Gap at charge neutrality of a Dirac cone in an oblique superlattice with plane group p2

In the infinite plane, H = σ·p + U + mσz with p = −i∇ and

U = −0.3 C₁ − 0.2 C₂
m = 0.3
C₁ = cos x
C₂ = cos(x − y)

The coordinates are the phases of the reciprocal basis vectors b₁ and b₂, the second anticlockwise of the first, and energies are in units of ħ|b₁| times the cone's velocity. Reciprocal vectors G = (h, j) have integer entries, and |G|² = h² + 0.5hj + 2j². Number the bands in order as …, −1, 1, …, continuing from the bare cones. Bound Δ = min E₁(k) − max E₋₁(k). Γ is the point k = 0.

Bounds, including those on ‖W‖ and |k| below, are rounded outwards (lower ones down, upper ones up). Percentages and bounds on Δ come from the printed numbers.

Term-by-term estimates bound the two entries of W = U + mσz: −0.2 ≤ 0.3 − 0.3 C₁ − 0.2 C₂ ≤ 0.8 and −0.8 ≤ −0.3 − 0.3 C₁ − 0.2 C₂ ≤ 0.2. So ‖W‖ ≤ 0.8.

H has no lowest level, so a truncated matrix A gives no bound by itself. In the window |E| < 0.83, and for |k| ≤ 0.804, an omitted wave keeps a margin d = |G| − 0.804 − 0.8 − 0.83. If every d is positive, the omitted block of H − E has an inverse between ±1/d, even while W is being switched on. So by the Schur complement, with N states kept, bands −1 and 1 lie between levels N/2 and N/2 + 1 of A − R and the same levels of A + R, where R = Σ W|p⟩⟨p|W/d over the omitted states. A bound counts only if it falls inside the window. Where a coarse search puts the edges:

states | least d | E₋₁ at (0, 0), in A | certified | E₁ at (0, 0), in A | certified
22 | (√5 − 0.804) − 1.63 ≈ −0.20 | −0.2693 | no bound | 0.2693 | no bound
46 | (√10 − 0.804) − 1.63 ≈ 0.73 | −0.26881 | [−0.26894, −0.26867] | 0.26881 | [0.26867, 0.26894]

In A, E₋₁ is too low with 22 states, and E₁ is too high with 22 states. The lattice's symmetries, with the spin turned to match, leave 1/2 of the zone, a polygon with corners (4/31, −16/31), (−4/31, 16/31), (19/31, −14/31), (12/31, 14/31) and (12/31, −17/31).

k | bare cones | E₋₁ | E₁
(0, 0) | 0, 0 | [−0.269, −0.268] | [0.268, 0.269]
(1/2, 0) | −0.50, 0.50 | [−0.492, −0.491] | [0.491, 0.492]
(0, 1/2) | −0.71, 0.71 | [−0.678, −0.674] | [0.674, 0.678]
(1/2, −1/2) | −0.79, 0.79 | [−0.723, −0.712] | [0.712, 0.723]
(4/31, −16/31) | −0.72, 0.72 | [−0.685, −0.680] | [0.680, 0.685]
(19/31, −14/31) | −0.80, 0.80 | [−0.702, −0.698] | [0.698, 0.702]

A is affine in k. On a triangle, the top Ritz value of A + R in the centre's states up to band −1 is convex, and so greatest at a corner. Six triangles give E₋₁ ≤ −0.166:

corners | top Ritz value there
(0, 0), (−4/31, 16/31), (6/31, 7/31) | −0.166, −0.638, −0.422
(4/31, −16/31), (0, 0), (12/31, 14/31) | −0.263, −0.229, −0.336
(4/31, −16/31), (19/31, −14/31), (8/31, −1/31) | −0.619, −0.666, −0.253
(4/31, −16/31), (19/31, −14/31), (12/31, −17/31) | −0.650, −0.670, −0.694
(6/31, 7/31), (−4/31, 16/31), (12/31, 14/31) | −0.429, −0.633, −0.671
(8/31, −1/31), (19/31, −14/31), (12/31, 14/31) | −0.348, −0.423, −0.392

For E₁, add to A − R a large multiple of the projector on the centre's states up to band −1. By its rank, the least eigenvalue is still at most the level that bounds E₁. That is concave, and so least at a corner. Six triangles give E₁ ≥ 0.165:

corners | least eigenvalue there
(0, 0), (−4/31, 16/31), (6/31, 7/31) | 0.165, 0.637, 0.422
(4/31, −16/31), (0, 0), (12/31, 14/31) | 0.257, 0.229, 0.329
(4/31, −16/31), (19/31, −14/31), (8/31, −1/31) | 0.617, 0.665, 0.252
(4/31, −16/31), (19/31, −14/31), (12/31, −17/31) | 0.649, 0.669, 0.694
(6/31, 7/31), (−4/31, 16/31), (12/31, 14/31) | 0.429, 0.632, 0.670
(8/31, −1/31), (19/31, −14/31), (12/31, 14/31) | 0.348, 0.418, 0.386

Conversely, E₋₁ ≥ −0.26894 at Γ and E₁ ≤ 0.26894 there too, so Δ ≤ 0.53788. The slack is the distance to that, as a share of its size. Now bisect the worst cell repeatedly, each half keeping its parent's bound if that is better.

triangles | max E₋₁ ≤ | min E₁ ≥ | Δ ≥ | slack | time
6 + 6 | −0.166 | 0.165 | 0.331 | 38% | 80 ms
24 + 24 | −0.257 | 0.256 | 0.513 | 4.6% | 0.3 s
100 + 100 | −0.26867 | 0.26867 | 0.53734 | 0.10% | 1.4 s

So 0.53734 ≤ Δ ≤ 0.53788. Discarding the cells whose bounds rule them out puts the maximum within 0.03 of Γ and the minimum within 0.03 of Γ, up to symmetry.